Positive operators on three qubits: is (A + B)² ≥ A²?

X, Y, Z are Pauli matrices, and a string is a product of them. Show that A and B are nonnegative, and decide whether (A + B)² ≥ A², as it would be for numbers.
  (a) A = 6 − Z₁Z₂ − 4X₃; B = 5 − 3Z₁X₂ + 2Z₁Z₂ + 3X₁Z₃
  (b) A = 4 − 3Z₁Z₂ + X₃; B = 3 + 2Z₁X₂ + Z₁Z₂ + 2X₁Z₃
  (c) A = 4 − 2Z₁Z₂ + 2X₃; B = 6 − Z₁X₂ − 3Z₁Z₂ − 4X₁Z₃
  (d) A = 6 − Z₁Z₂ + 4X₃; B = 6 − 3Z₁X₂ + 4Z₁Z₂ + 3X₁Z₃

Bounds are rounded outwards (lower ones down, upper ones up).

(a) A sum Σ aP of mutually anticommuting strings squares to Σ a², so it is at least −√(Σ a²). Splitting the terms into such groups,
  −Z₁Z₂ − 4X₃ ≥ −5 (term by term)
and A ≥ 1. Likewise
  −3Z₁X₂ + 2Z₁Z₂ + 3X₁Z₃ ≥ −√(9 + 4 + 9) = −√22
and B ≥ 5 − √22 ≥ 0.30. If A and B commuted, that would settle it. But AB − BA = 6iY₂ − 6iY₁Z₂Z₃ + 24iX₁Y₃.

Anticommuting pairs drop out of the symmetric product: AB + BA = 56 + 14Z₁Z₂ + 24Z₁X₂X₃ − 16Z₁Z₂X₃ − 40X₃ − 36Z₁X₂ + 36X₁Z₃, and B² = 47 − 30Z₁X₂ + 20Z₁Z₂ + 30X₁Z₃. The question is whether M = (A + B)² − A² = AB + BA + B² = 103 + 2H is nonnegative, where H = 17Z₁Z₂ + 12Z₁X₂X₃ − 8Z₁Z₂X₃ − 20X₃ − 33Z₁X₂ + 33X₁Z₃.

Take the state (unnormalized, with Z = 1 on ↑):
  2|↑↑↑⟩ + |↑↑↓⟩ + 3|↑↓↑⟩ − |↑↓↓⟩ + 3|↓↑↓⟩ − 2|↓↓↑⟩ − 3|↓↓↓⟩ on sites 1, 2 and 3, with ⟨X₃⟩ = 10/37, ⟨X₁Z₃⟩ = −24/37, ⟨Z₁X₂⟩ = 28/37, ⟨Z₁Z₂⟩ = −1/37, ⟨Z₁X₂X₃⟩ = 14/37, ⟨Z₁Z₂X₃⟩ = 22/37
This gives ⟨H⟩ = 17·(−1/37) + 12·(14/37) − 8·(22/37) − 20·(10/37) − 33·(28/37) + 33·(−24/37) = −1941/37 ≤ −52.4594. Then ⟨M⟩ = 103 + 2·(−1941/37) = −71/37 ≤ −1.9189, so the inequality is false. M's least eigenvalue (uncertified) is about −2.512.

(b) Grouping the terms,
  −3Z₁Z₂ + X₃ ≥ −4 (term by term)
and A ≥ 0. Likewise
  2Z₁X₂ + Z₁Z₂ + 2X₁Z₃ ≥ −√(4 + 1 + 4) = −3
and B ≥ 0. But AB − BA = −12iY₂ − 12iY₁Z₂Z₃ − 4iX₁Y₃.

Now AB + BA = 18 − 10Z₁Z₂ + 4Z₁X₂X₃ + 2Z₁Z₂X₃ + 6X₃ + 16Z₁X₂ + 16X₁Z₃, and B² = 18 + 12Z₁X₂ + 6Z₁Z₂ + 12X₁Z₃. The question is whether M = AB + BA + B² = 36 + 2H is nonnegative, where H = −2Z₁Z₂ + 2Z₁X₂X₃ + Z₁Z₂X₃ + 3X₃ + 14Z₁X₂ + 14X₁Z₃.

Take the state:
  6|↑↑↑⟩ − 4|↑↑↓⟩ − 4|↑↓↑⟩ − 3|↓↑↑⟩ − 5|↓↑↓⟩ + |↓↓↑⟩ − 4|↓↓↓⟩ on sites 1, 2 and 3, with ⟨X₃⟩ = −26/119, ⟨X₁Z₃⟩ = −12/17, ⟨Z₁X₂⟩ = −82/119, ⟨Z₁Z₂⟩ = 19/119, ⟨Z₁X₂X₃⟩ = 18/119, ⟨Z₁Z₂X₃⟩ = −86/119
This gives ⟨H⟩ = −2·(19/119) + 2·(18/119) − 86/119 + 3·(−26/119) + 14·(−82/119) + 14·(−12/17) = −2490/119 ≤ −20.9243. Then ⟨M⟩ = 36 + 2·(−2490/119) = −696/119 ≤ −5.8487, so the inequality is false. M's least eigenvalue is about −5.962.

(c) Grouping the terms,
  −2Z₁Z₂ + 2X₃ ≥ −4 (term by term)
and A ≥ 0. Likewise
  −Z₁X₂ − 3Z₁Z₂ − 4X₁Z₃ ≥ −√(1 + 9 + 16) = −√26
and B ≥ 6 − √26 ≥ 0.90. But AB − BA = 4iY₂ + 16iY₁Z₂Z₃ + 16iX₁Y₃.

Now AB + BA = 60 − 48Z₁Z₂ − 4Z₁X₂X₃ − 12Z₁Z₂X₃ + 24X₃ − 8Z₁X₂ − 32X₁Z₃, and B² = 62 − 12Z₁X₂ − 36Z₁Z₂ − 48X₁Z₃. The question is whether M = AB + BA + B² = 122 + 4H is nonnegative, where H = −21Z₁Z₂ − Z₁X₂X₃ − 3Z₁Z₂X₃ + 6X₃ − 5Z₁X₂ − 20X₁Z₃.

Take these blocks side by side:
  |↑↑⟩ + |↑↓⟩ + 3|↓↑⟩ − 3|↓↓⟩ on sites 1 and 3, with ⟨Z₁⟩ = ⟨X₃⟩ = −4/5, ⟨X₁Z₃⟩ = 3/5, ⟨Z₁X₃⟩ = 1
  |↑⟩ − 7|↓⟩ on site 2, with ⟨X₂⟩ = −7/25, ⟨Z₂⟩ = −24/25
A term's mean is the product of its parts' means in the blocks. This gives ⟨H⟩ = −21·(−4/5)·(−24/25) + 7/25 − 3·(−24/25) + 6·(−4/5) − 5·(−4/5)·(−7/25) − 20·(3/5) = −30.888. Then ⟨M⟩ = 122 + 4·(−30.888) = −1.552, so the inequality is false. M's least eigenvalue is about −1.761.

(d) Grouping the terms,
  −Z₁Z₂ + 4X₃ ≥ −5 (term by term)
and A ≥ 1. Likewise
  −3Z₁X₂ + 4Z₁Z₂ + 3X₁Z₃ ≥ −√(9 + 16 + 9) = −√34
and B ≥ 6 − √34 ≥ 0.16. But AB − BA = 6iY₂ − 6iY₁Z₂Z₃ − 24iX₁Y₃.

Now AB + BA = 64 + 36Z₁Z₂ − 24Z₁X₂X₃ + 32Z₁Z₂X₃ + 48X₃ − 36Z₁X₂ + 36X₁Z₃, and B² = 70 − 36Z₁X₂ + 48Z₁Z₂ + 36X₁Z₃. The question is whether M = AB + BA + B² = 134 + 4H is nonnegative, where H = 21Z₁Z₂ − 6Z₁X₂X₃ + 8Z₁Z₂X₃ + 12X₃ − 18Z₁X₂ + 18X₁Z₃.

Take the state:
  3|↑↑↑⟩ − |↑↑↓⟩ + 7|↑↓↑⟩ + 3|↑↓↓⟩ − 6|↓↑↓⟩ − 3|↓↓↑⟩ + 4|↓↓↓⟩ on sites 1, 2 and 3, with ⟨X₃⟩ = 4/43, ⟨X₁Z₃⟩ = −26/43, ⟨Z₁X₂⟩ = 28/43, ⟨Z₁Z₂⟩ = −59/129, ⟨Z₁X₂X₃⟩ = −32/129, ⟨Z₁Z₂X₃⟩ = −24/43
This gives ⟨H⟩ = 21·(−59/129) − 6·(−32/129) + 8·(−24/43) + 12·(4/43) − 18·(28/43) + 18·(−26/43) = −1465/43 ≤ −34.0697. Then ⟨M⟩ = 134 + 4·(−1465/43) = −98/43 ≤ −2.2790, so the inequality is false. M's least eigenvalue is about −2.478.